Two coupled potential curves

(a) A particle on the line with two internal states has H = −d²/dx² + [[V₁, C], [C, V₂]] (ħ²/2m = 1), with V₁ = x² + 2x, V₂ = x² and C = x/2. Enclose its lowest energy E₀.
(b) As in (a), with C = x.

Bounds are rounded outwards (lower ones down, upper ones up). Gaps and percentages come from the rounded numbers as printed.

(a) Each channel obeys −d²/dx² ≥ W′ − W² with a W of its own. So with Uᵢ = Vᵢ + Wᵢ′ − Wᵢ², H ≥ E if U₁ > E and (U₁ − E)(U₂ − E) ≥ C² everywhere.

Take W₁ = W₂ = 2x/3 + 2/3, and E = −1/2. Then
  U₁ − E = 5x²/9 + 10x/9 + 13/18 = (5/9)(x + 1)² + 1/6
  U₂ − E = 5x²/9 − 8x/9 + 13/18
  (U₁ − E)(U₂ − E) − C² = 25x⁴/81 + 10x³/81 − 47x²/108 + 13x/81 + 169/324 = (25/81)(x² + x/5 − 7/8)² + (5/54)(x + 29/20)² + 29/320
so E₀ ≥ −1/2 = −0.5.

Upper bound. Put exp(−a(x − bᵢ)²/2) in channel i, with overlap exp(−a(b₁ − b₂)²/4). For a = 1, b₁ = −1 and b₂ = −1, the channels' energies are 1/2 + 1/2 − 1 = 0 and 1/2 + 1/2 + 1 = 2, and their coupling is −1/2. So E₀ ≤ 1 − √(1² + 1/4) = 1 − √5/2 < −0.118.

So −0.500 ≤ E₀ ≤ −0.118, a gap of 38% of the height above the lower adiabatic curve's minimum (1.00). Numerically (uncertified) E₀ ≈ −0.1215. On the same scale the lower bound misses it by 38%, and the upper by 0.35%.

(b) Take W₁ = W₂ = 2x/3 + 2/3, and E = −7/8. Then
  U₁ − E = 5x²/9 + 10x/9 + 79/72 = (5/9)(x + 1)² + 13/24
  U₂ − E = 5x²/9 − 8x/9 + 79/72
  (U₁ − E)(U₂ − E) − C² = 25x⁴/81 + 10x³/81 − 83x²/108 + 79x/324 + 6241/5184 = (25/81)(x² + x/5 − 8/5)² + (143/1215)(x + 15/8)² + 433x²/4860
so E₀ ≥ −7/8 = −0.875.

Take W₁ = 5x/6 + 1 and W₂ = x/3 + 1/2, and E = −3/4. Then
  U₁ − E = 11x²/36 + x/3 + 7/12 = (11/36)(x + 6/11)² + 65/132
  U₂ − E = 8x²/9 − x/3 + 5/6
  (U₁ − E)(U₂ − E) − C² = 22x⁴/81 + 7x³/36 − 73x²/216 + x/12 + 35/72 = (x + 9/8)²[(22/81)(x − 135/176)² + 7001/76032] + (1/256)(x + 45/8)² + 403/9216
so E₀ ≥ −3/4 = −0.75.

For a = 1, b₁ = −5/4 and b₂ = −5/4, the channels' energies are 1/2 + 1/2 − 15/16 = 1/16 and 1/2 + 1/2 + 25/16 = 41/16, and their coupling is −5/4. So E₀ ≤ 21/16 − √((5/4)² + 25/16) = 21/16 − 5√2/4 < −0.4552.

So −0.7500 ≤ E₀ ≤ −0.4552, a gap of 29% of the height above the lower adiabatic curve's minimum (1.00). Numerically (uncertified) E₀ ≈ −0.45711. On the same scale the lower bounds −0.8750 and −0.7500 miss it by 42% and 29%, and the upper by 0.19%.